Lowest level of a quantum-well structure with 450 meV barriers

In this cross-section the outer rectangles reach to infinity. The inner columns are 4, 4 and 8 nm wide, and the inner rows, from the top, 5 and 3 nm high.

  1    2    3    4    5
  6   [7]   8   [9]  10
[11] [12] [13] [14] [15]
 16   17  [18]  19   20

Brackets mark the well material, with V = 0 and effective mass m = 0.025. Elsewhere V = 450 meV and m = 0.067. Bound the lowest level E of −∇·c∇ + V in the plane, where c = (38.1/m) meV·nm², and its binding energy below the continuum of the quantum wells. Then bound the probabilities of some well-occupied rectangles.

Bounds, including those on the binding energy and probabilities, are rounded outwards (lower ones down, upper ones up). Gaps, binding energies and the probabilities' ranges come from the printed bounds.

In meV and nm, c = 1524 in the well and 568.7 outside. Motion along any one column or row costs at least that line's one-dimensional lowest level ε.

line | well widths | ε ≥
column 1, 6, 11, 16 | 3 nm | 216.4
column 2, 7, 12, 17 | 8 nm | 80.3
column 3, 8, 13, 18 | unbounded | 0
column 4, 9, 14, 19 | 8 nm | 80.3
column 5, 10, 15, 20 | 3 nm | 216.4
row 1, 2, 3, 4, 5 | no well | 450
row 6, 7, 8, 9, 10 | 4 nm and 8 nm | 80.3
row 11, 12, 13, 14, 15 | unbounded | 0
row 16, 17, 18, 19, 20 | 4 nm | 169.2

The outermost lines put the continuum's edge between 169.272 and 169.273. With ε as the potential along the other axis, and the smaller c throughout, the adiabatic bound is E ≥ 56.1 by columns and 83.9 by rows. Hard walls around an 8×8 nm rectangle give E ≤ 1524×π²/32 ≤ 470.1, too high to show binding.

Hersch's method gives each shared border its own number p, and adds p∫ψ² over that border to the energy on one side and −p∫ψ² on the other, which changes nothing in total. Each rectangle then separates into intervals with these Robin coefficients at their ends (c∂ψ/∂n + pψ = 0), and E is at least the lowest rectangle's level. The table gives each interval's two coefficients and its ground state, with rounded constants and coordinates measured within the rectangle, and adds up the exact levels, each rounded down.

rectangle | x ends: ground state | y ends: ground state | level ≥
1 | (open, −370): exp(0.651x) | (−210, open): exp(−0.369y) | 450 − 240.8 − 77.6 = 131.6
2 | (370, 280): cos(0.449x − 0.97) | (−490, open): exp(−0.862y) | 450 + 114.8 − 422.3 = 142.5
3 | (−280, −350): cosh(0.660x − 0.96) | (−200, open): exp(−0.352y) | 450 − 247.8 − 70.4 = 131.8
4 | (350, 360): sin(0.285(8−x) + 0.42) | (−450, open): exp(−0.791y) | 450 + 46.3 − 356.2 = 140.1
5 | (−360, open): exp(−0.633x) | (−220, open): exp(−0.387y) | 450 − 228.0 − 85.2 = 136.8
6 | (open, −350): exp(0.615x) | (−240, 210): cosh(0.423(5−y) + 1.3) | 450 − 215.5 − 101.7 = 132.8
7 | (350, 240): cos(0.291x − 0.67) | (−190, 490): sinh(0.0232(5−y) + 0.072) | 129.0 − 0.9 = 128.1
8 | (−240, −330): cosh(0.623x − 0.82) | (−240, 200): cosh(0.423(5−y) + 1.2) | 450 − 220.8 − 101.9 = 127.3
9 | (330, 380): cos(0.209x − 0.80) | (0, 450): cos(0.197y) | 66.7 + 58.9 = 125.6
10 | (−380, open): exp(−0.668x) | (−200, 220): sinh(0.351(5−y) + 1.5) | 450 − 254.0 − 70.0 = 126.0
11 | (open, −320): exp(0.210x) | (420, 240): cos(0.357y − 0.66) | −67.2 + 194.6 = 127.4
12 | (320, −150): sin(0.0792x + 0.36) | (180, 190): cos(0.276y − 0.40) | 9.5 + 116.1 = 125.6
13 | (150, −80): cos(0.0771x − 0.91) | (140, 240): cos(0.278y − 0.32) | 9.0 + 117.8 = 126.8
14 | (80, 290): cos(0.153x − 0.33) | (340, 0): cos(0.246(3−y)) | 35.6 + 92.0 = 127.6
15 | (−290, open): exp(−0.190x) | (420, 200): cos(0.345y − 0.67) | −55.2 + 181.8 = 126.6
16 | (open, −50): exp(0.0879x) | (open, −420): exp(0.739y) | 450 − 4.4 − 310.3 = 135.3
17 | (50, −380): cosh(0.673x + 0.13) | (open, −180): exp(0.317y) | 450 − 257.6 − 57.0 = 135.4
18 | (380, 260): cos(0.301x − 0.69) | (open, −140): exp(0.0919y) | 138.5 − 12.9 = 125.6
19 | (−260, 10): cosh(0.458(8−x) + 0.038) | (open, −340): exp(0.598y) | 450 − 119.2 − 203.3 = 127.5
20 | (−10, open): exp(−0.0176x) | (open, −420): exp(0.739y) | 450 − 0.2 − 310.3 = 139.5

Hence E ≥ 125.6, set by rectangles 9, 12 and 18. Subdividing tightens this. Each row below uses the optimal p on its grid for the lower bound, and Rayleigh–Ritz with piecewise biquadratic functions for the upper one. Those end in exponential tails.

parts per inner side | per open side | numbers p | lower | upper | gap/binding | time
1 | 1 | 31 | 127.0 | 158.7 | 95% | 8 ms
2 | 2 | 142 | 133.5 | 137.3 | 11% | 30 ms
4 | 4 | 604 | 135.05 | 135.85 | 2.4% | 70 ms
8 | 8 | 2488 | 135.55 | 135.77 | 0.66% | 0.3 s
16 | 17 | 10676 | 135.696 | 135.752 | 0.17% | 2.5 s

It binds by 33.520 to 33.577 meV (the table divides by the first), where the adiabatic bound allows 85.4 and the certificate 43.7.

Add a potential ±v where the ground state has probability P. As a trial state it gives E(±v) ≤ E ± vP, so with E ≤ 135.752, Hersch's lower bounds on E(+v) and E(−v) confine P.

place | v | E(+v) ≥ | E(−v) ≥ | proved range of P | best trial state
9 | 5 | 137.287 | 133.742 | 30.7% to 40.2% | 35.5%
14 | 5 | 136.695 | 134.385 | 18.8% to 27.4% | 23.1%
18 | 5 | 135.992 | 135.074 | 4.8% to 13.6% | 9.1%
13 | 5 | 135.961 | 135.134 | 4.1% to 12.4% | 8.2%
the barrier | 5 | 136.259 | 134.840 | 10.1% to 18.3% | 14.2%